Is the CCSD density matrix that of any state? Maleimide (C₄H₃NO₂) with C1–O1 at 1.7 Å, (10e, 9o)

The model geometry is planar C2v, with these bond lengths in Å: C1–O1, C4–O2 1.20; C1–C2, C3–C4 1.49; C1–N, C4–N 1.38; C2–C3 1.33; C2–H1, C3–H2 1.07; N–H3 1.01. Angles: C4–N–C1 112°, O1–C1–N 126°, H1–C2–C1 122°. From there C1–O1 is set to 1.7 Å, the pieces moving rigidly. H is the Coulomb Hamiltonian of 10 electrons in the 9 natural orbitals of a ¹A′ CASSCF/6-31G solution, with 20 inner orbitals (20 a′) kept full. This finite model is defined by its integrals in double precision, and its lower bounds say nothing about the continuum.

Orbitals (Cs labels; main atomic weights):
1 (a″): π(C–N); N 2p 77%, C1 2p 11%
2 (a″): π(C3–C4, C4–O2); O2 2p 43%, C4 2p 27%, C3 2p 17%
3 (a″): π(C1–C2, C2–C3); C2 2p 39%, C3 2p 24%, O2 2p 17%
4 (a′): σ(C1–O1); O1 2p 55%, C1 2p 31%
5 (a″): π(C1–O1); O1 2p 66%, C1 2p 17%
6 (a″): π*(C1–O1); C1 2p 36%, O1 2p 27%, C3 2p 13%
7 (a′): σ*(C1–O1); O1 2p 44%, C1 2p 30%
8 (a″): π*(C1–C2, C2–C3); C2 2p 37%, C1 2p 22%, C3 2p 15%
9 (a″): π*(C–C, C–O, C–N); C4 2p 43%, C3 2p 23%, O2 2p 18%

The determinant Φ with occupations |222220000⟩ lies at −357.0614 hartree. E is H's lowest singlet eigenvalue, in millihartree (mEh) from there, and −E will be called the correlation energy. Which positivity conditions do the CCSD moments break, and does that take the CCSD energy below E?

Energy bounds are rounded outwards (lower ones down, upper ones up), and the Hartree–Fock, MP2, CCSD and CCSD(T) energies towards E. The bounds' gaps, and the percentages that follow, come from the printed numbers.

⟨H⟩ is linear in the one- and two-electron density matrices (the moments), so its minimum under conditions that every state obeys is a lower bound, here certified in interval arithmetic. The minimizing moments are called the optimum. With annihilators a, occupations n = a†a and their total N, ⟨B†B⟩ ≥ 0 for any linear combination B of monomials aa (D), a†a† (Q) or a†a (G). For aaa (T1) or a†aa (T2), the three-electron terms cancel in ⟨B†B + BB†⟩ ≥ 0. The moments are spin-invariant, and obey the sum rules ⟨X(N − 10)⟩ = ⟨XS_z⟩ = 0 for X = 1 or a†a.

Full CI (2,744 ¹A′ functions) gives a state Ψ with the leading weights |222220000⟩ 0.785, |222202000⟩ 0.055, |222111100⟩ 0.025, |222020200⟩ 0.021, |221211010⟩ 0.015, |211221001⟩ 0.0083. Ψ proves E ≤ −209.71 and is numerically exact, so a lower bound's gap to that is its own slack. MP2, CCSD (iterated from the CISD amplitudes) and CCSD(T) are floating-point values for the same H, on the restricted Hartree–Fock solution that Φ relaxes to. Its HOMO–LUMO gap is 0.41 hartree. In mEh from Φ, it lies at −19.90, MP2 at −132.54, CCSD at −199.97 and CCSD(T) at −209.05.

The CCSD moments are symmetrized matrix elements between its left (Λ) and right states. They obey the sum rules and give its energy, but since the two states differ, squares need not be positive. Like the optima, they are uncertified. In this selection, n with no arrow counts both spins, and S is an orbital's spin.
rounded mean of | Ψ | CCSD | DQG+T1+T2 | DQG
n₁ | 1.994 | 1.995 | 1.993 | 1.982
n₂ | 1.932 | 1.933 | 1.931 | 1.925
n₃ | 1.909 | 1.912 | 1.908 | 1.901
n₄ | 1.898 | 1.909 | 1.892 | 1.882
n₅ | 1.797 | 1.862 | 1.794 | 1.762
n₆ | 0.226 | 0.163 | 0.230 | 0.277
n₇ | 0.102 | 0.092 | 0.109 | 0.119
n₈ | 0.080 | 0.074 | 0.081 | 0.089
n₉ | 0.061 | 0.059 | 0.061 | 0.064
a†₆↑a†₆↓a₅↓a₅↑ | −0.228 | −0.179 | −0.227 | −0.264
a†₇↑a†₇↓a₄↓a₄↑ | −0.162 | −0.152 | −0.167 | −0.179
a†₈↑a†₈↓a₃↓a₃↑ | −0.091 | −0.088 | −0.092 | −0.126
S₄·S₇ | −0.020 | −0.020 | −0.020 | −0.025
S₆·S₈ | −0.019 | −0.018 | −0.019 | −0.017

An eigenvalue is the least value of a condition's mean square over B with coefficients of norm 1. For the CCSD moments:
condition | eigenvalue | its operator B
D | −0.0012 | 0.59 a₆↓a₆↑ − 0.57 a₇↓a₇↑ − 0.35 a₈↓a₆↑ + 0.35 a₈↑a₆↓ − 0.21 a₉↓a₉↑ + …
Q | −0.0015 | 0.82 a†₅↑a†₅↓ − 0.32 a†₄↑a†₄↓ − 0.30 a†₃↑a†₅↓ + 0.30 a†₃↓a†₅↑ + 0.16 a†₆↑a†₆↓ + …
G | −0.0045 | 0.52 a†₄↑a₇↑ + 0.52 a†₄↓a₇↓ − 0.40 a†₅↑a₆↑ − 0.40 a†₅↓a₆↓ + 0.18 a†₅↑a₈↑ + …
T1 | −0.0015 | 0.55 a₆↓a₆↑a₄↑ + 0.47 a₇↑a₆↑a₅↓ − 0.45 a₇↑a₆↓a₅↑ + 0.21 a₇↑a₆↓a₃↑ − 0.20 a₇↑a₆↑a₃↓ + …
T2 | −0.0067 | 0.32 n₆↑a₅↑ − 0.31 a†₄↑a₇↑a₅↑ − 0.30 a†₄↓a₇↓a₅↑ + 0.23 a†₅↓a₆↓a₅↑ − 0.21 n₆↓a₆↑ + …

CCSD violates D, for example on orbitals 4 [σ(C1–O1)], 6 [π*(C1–O1)] and 7 [σ*(C1–O1)]. Take B₁ = a₄↓a₄↑, B₂ = a₆↓a₆↑ and B₃ = a₇↓a₇↑.
rounded mean of | Ψ | CCSD
B₁†B₁ = n₄↑n₄↓ | 0.9290 | 0.9335
B₂†B₂ = n₆↑n₆↓ | 0.0746 | 0.0426
B₃†B₃ = n₇↑n₇↓ | 0.0310 | 0.0254
B₁†B₂ = a†₄↑a†₄↓a₆↓a₆↑ | −0.0205 | −0.0241
B₁†B₃ = a†₄↑a†₄↓a₇↓a₇↑ | −0.1618 | −0.1518
B₂†B₃ = a†₆↑a†₆↓a₇↓a₇↑ | 0.0101 | 0.0110
For B = B₁ − B₂ + 6B₃, the last column gives ⟨B†B⟩ = 0.9335 + 0.0426 + 36×0.0254 + 2×0.0241 − 12×0.1518 − 12×0.0110 = −0.0149, against 0.0978 in Ψ.

CCSD violates Q, for example on orbitals 4 [σ(C1–O1)], 5 [π(C1–O1)] and 7 [σ*(C1–O1)]. Take B₁ = a†₇↑a†₇↓, B₂ = a†₅↑a†₅↓ and B₃ = a†₄↑a†₄↓.
rounded mean of | Ψ | CCSD
B₁†B₁ = (1−n₇↑)(1−n₇↓) = 1 − n₇↑ − n₇↓ + n₇↑n₇↓ | 0.9286 | 0.9329
B₂†B₂ = (1−n₅↑)(1−n₅↓) = 1 − n₅↑ − n₅↓ + n₅↑n₅↓ | 0.0714 | 0.0392
B₃†B₃ = (1−n₄↑)(1−n₄↓) = 1 − n₄↑ − n₄↓ + n₄↑n₄↓ | 0.0306 | 0.0248
B₁†B₂ = a₇↓a₇↑a†₅↑a†₅↓ = a†₅↑a†₅↓a₇↓a₇↑ | −0.0281 | −0.0335
B₁†B₃ = a₇↓a₇↑a†₄↑a†₄↓ = a†₄↑a†₄↓a₇↓a₇↑ | −0.1618 | −0.1518
B₂†B₃ = a₅↓a₅↑a†₄↑a†₄↓ = a†₄↑a†₄↓a₅↓a₅↑ | 0.0102 | 0.0113
For B = B₁ − B₂ + 6B₃, the last column gives ⟨B†B⟩ = 0.9329 + 0.0392 + 36×0.0248 + 2×0.0335 − 12×0.1518 − 12×0.0113 = −0.0253, against 0.0938 in Ψ.

CCSD violates G, for example on orbitals 4 [σ(C1–O1)], 5 [π(C1–O1)], 6 [π*(C1–O1)] and 7 [σ*(C1–O1)]. Take B₁ = a†₇↑a₄↓, B₂ = a†₅↑a₆↓ and B₃ = a†₄↑a₇↓.
rounded mean of | Ψ | CCSD
B₁†B₁ = n₄↓(1−n₇↑) = n₄↓ − n₄↓n₇↑ | 0.93131 | 0.93554
B₂†B₂ = (1−n₅↑)n₆↓ = n₆↓ − n₅↑n₆↓ | 0.07849 | 0.04458
B₃†B₃ = (1−n₄↑)n₇↓ = n₇↓ − n₄↑n₇↓ | 0.03333 | 0.02745
B₁†B₂ = a†₄↓a₇↑a†₅↑a₆↓ = −a†₄↓a†₅↑a₇↑a₆↓ | 0.05156 | 0.05177
B₁†B₃ = a†₄↓a₇↑a†₄↑a₇↓ = −a†₄↑a†₄↓a₇↓a₇↑ | 0.16183 | 0.15182
B₂†B₃ = a†₆↓a₅↑a†₄↑a₇↓ = −a†₄↑a†₆↓a₇↓a₅↑ | 0.02170 | 0.01975
For B = B₁ + 2B₂ − 7B₃, the last column gives ⟨B†B⟩ = 0.93554 + 4×0.04458 + 49×0.02745 + 4×0.05177 − 14×0.15182 − 28×0.01975 = −0.01249, against 0.21146 in Ψ.

CCSD violates T1, for example on orbitals 4 [σ(C1–O1)], 6 [π*(C1–O1)], 7 [σ*(C1–O1)] and 8 [π*(C1–C2, C2–C3)]. Take B₁ = a₈↑a₇↑a₄↓, B₂ = a₇↑a₆↑a₄↓, B₃ = a₇↑a₆↓a₄↑ and B₄ = a₈↓a₇↑a₄↑ (braces are anticommutators).
rounded mean of | Ψ | CCSD
{B₁†, B₁} = n₄↓n₇↑n₈↑ + (1−n₄↓)(1−n₇↑)(1−n₈↑) = 1 − n₄↓ − n₇↑ − n₈↑ + n₄↓n₇↑ + n₄↓n₈↑ + n₇↑n₈↑ | 0.01583 | 0.01636
{B₂†, B₂} = n₄↓n₆↑n₇↑ + (1−n₄↓)(1−n₆↑)(1−n₇↑) | 0.00907 | 0.00819
{B₃†, B₃} = n₄↑n₆↓n₇↑ + (1−n₄↑)(1−n₆↓)(1−n₇↑) | 0.00656 | 0.00708
{B₄†, B₄} = n₄↑n₇↑n₈↓ + (1−n₄↑)(1−n₇↑)(1−n₈↓) | 0.00453 | 0.00505
{B₁†, B₂} = −[n₄↓n₇↑ − (1−n₄↓)(1−n₇↑)]a†₈↑a₆↑ = (1 − n₄↓ − n₇↑)a†₈↑a₆↑ | −0.00375 | −0.00434
{B₁†, B₃} = −[n₇↑ + (1−n₇↑)]a†₄↓a†₈↑a₆↓a₄↑ = −a†₄↓a†₈↑a₆↓a₄↑ | 0.00226 | 0.00260
{B₁†, B₄} = [n₇↑ + (1−n₇↑)]a†₄↓a†₈↑a₈↓a₄↑ = a†₄↓a†₈↑a₈↓a₄↑ | 0.00093 | 0.00106
{B₂†, B₃} = [n₇↑ + (1−n₇↑)]a†₄↓a†₆↑a₆↓a₄↑ = a†₄↓a†₆↑a₆↓a₄↑ | 0.00503 | 0.00611
{B₂†, B₄} = −[n₇↑ + (1−n₇↑)]a†₄↓a†₆↑a₈↓a₄↑ = −a†₄↓a†₆↑a₈↓a₄↑ | 0.00226 | 0.00260
{B₃†, B₄} = −[n₄↑n₇↑ − (1−n₄↑)(1−n₇↑)]a†₆↓a₈↓ = (1 − n₄↑ − n₇↑)a†₆↓a₈↓ | 0.00080 | 0.00081
For B = B₁ + 2B₂ − 2B₃ − B₄, the last column gives ⟨B†B + BB†⟩ = 0.01636 + 4×0.00819 + 4×0.00708 + 0.00505 − 4×0.00434 − 4×0.00260 − 2×0.00106 − 8×0.00611 − 4×0.00260 + 4×0.00081 = −0.00343, against 0.01090 in Ψ.

CCSD violates T2, for example on orbitals 3 [π(C1–C2, C2–C3)], 4 [σ(C1–O1)], 5 [π(C1–O1)], 6 [π*(C1–O1)], 7 [σ*(C1–O1)] and 8 [π*(C1–C2, C2–C3)]. Take B₁ = a†₄↓a₇↑a₅↑, B₂ = a†₄↓a₇↑a₃↑, B₃ = a†₇↓a₈↑a₇↑ and B₄ = a†₇↓a₇↑a₆↑.
rounded mean of | Ψ | CCSD
{B₁†, B₁} = (1−n₄↓)n₅↑n₇↑ + n₄↓(1−n₅↑)(1−n₇↑) = n₄↓ − n₄↓n₅↑ − n₄↓n₇↑ + n₅↑n₇↑ | 0.09877 | 0.07351
{B₂†, B₂} = n₃↑(1−n₄↓)n₇↑ + (1−n₃↑)n₄↓(1−n₇↑) | 0.07065 | 0.06798
{B₃†, B₃} = n₇↑(1−n₇↓)n₈↑ + (1−n₇↑)n₇↓(1−n₈↑) | 0.01819 | 0.01869
{B₄†, B₄} = n₆↑n₇↑(1−n₇↓) + (1−n₆↑)(1−n₇↑)n₇↓ | 0.00940 | 0.00849
{B₁†, B₂} = [(1−n₄↓)n₇↑ − n₄↓(1−n₇↑)]a†₅↑a₃↑ = −(n₄↓ − n₇↑)a†₅↑a₃↑ | 0.00954 | 0.01166
{B₁†, B₃} = −[n₇↑ + (1−n₇↑)]a†₅↑a†₇↓a₈↑a₄↓ = −a†₅↑a†₇↓a₈↑a₄↓ | −0.00804 | −0.00807
{B₁†, B₄} = [n₇↑ + (1−n₇↑)]a†₅↑a†₇↓a₆↑a₄↓ = a†₅↑a†₇↓a₆↑a₄↓ | −0.01730 | −0.01776
{B₂†, B₃} = −[n₇↑ + (1−n₇↑)]a†₃↑a†₇↓a₈↑a₄↓ = −a†₃↑a†₇↓a₈↑a₄↓ | −0.00061 | −0.00022
{B₂†, B₄} = [n₇↑ + (1−n₇↑)]a†₃↑a†₇↓a₆↑a₄↓ = a†₃↑a†₇↓a₆↑a₄↓ | 0.00705 | 0.00720
{B₃†, B₄} = −[n₇↑(1−n₇↓) − (1−n₇↑)n₇↓]a†₈↑a₆↑ = −(n₇↑ − n₇↓)a†₈↑a₆↑ | −0.00455 | −0.00515
For B = 2B₁ − B₂ + 3B₃ + 7B₄, the last column gives ⟨B†B + BB†⟩ = 4×0.07351 + 0.06798 + 9×0.01869 + 49×0.00849 − 4×0.01166 − 12×0.00807 − 28×0.01776 + 6×0.00022 − 14×0.00720 − 42×0.00515 = −0.01030, against 0.18486 in Ψ.

The lower bounds L are:
conditions | L | gap over −E | seconds
DQ | −1649.54 | 687% | 0.5
DQG | −231.71 | 10% | 0.6
DQG+T1 | −218.76 | 4.3% | 1.3
DQG+T1+T2 | −212.07 | 1.1% | 13
Each comes with an identity ⟨H⟩ − L = a sum of squares, which holds for any moments that obey the sum rules. Split by condition, the certificates found give, in mEh:
certificate | moments | D | Q | G | T1 | T2 | rounding | ⟨H⟩ − L
DQ | Ψ | 145.73 | 1294.09 | – | – | – | 0.01 | 1439.83
DQ | CCSD | 143.72 | 1305.85 | – | – | – | 0.00 | 1449.57
DQG | Ψ | 1.94 | 3.26 | 16.79 | – | – | 0.01 | 22.00
DQG | CCSD | 2.35 | 5.18 | 24.21 | – | – | 0.00 | 31.74
DQG+T1 | Ψ | 0.27 | 0.77 | 4.48 | 3.52 | – | 0.01 | 9.05
DQG+T1 | CCSD | 0.18 | 1.09 | 12.99 | 4.54 | – | −0.01 | 18.79
DQG+T1+T2 | Ψ | 0.01 | 0.04 | 1.16 | 0.02 | 1.13 | 0.00 | 2.36
DQG+T1+T2 | CCSD | 0.03 | 0.22 | 5.09 | 0.08 | 6.69 | −0.01 | 12.10

CCSD is at least 9.74 mEh above E (about 4.6% of −E), although no state has its moments. CCSD(T) is at least 0.66 mEh above E (about 0.31% of −E). MP2 is at least 77.17 mEh above E (about 37% of −E).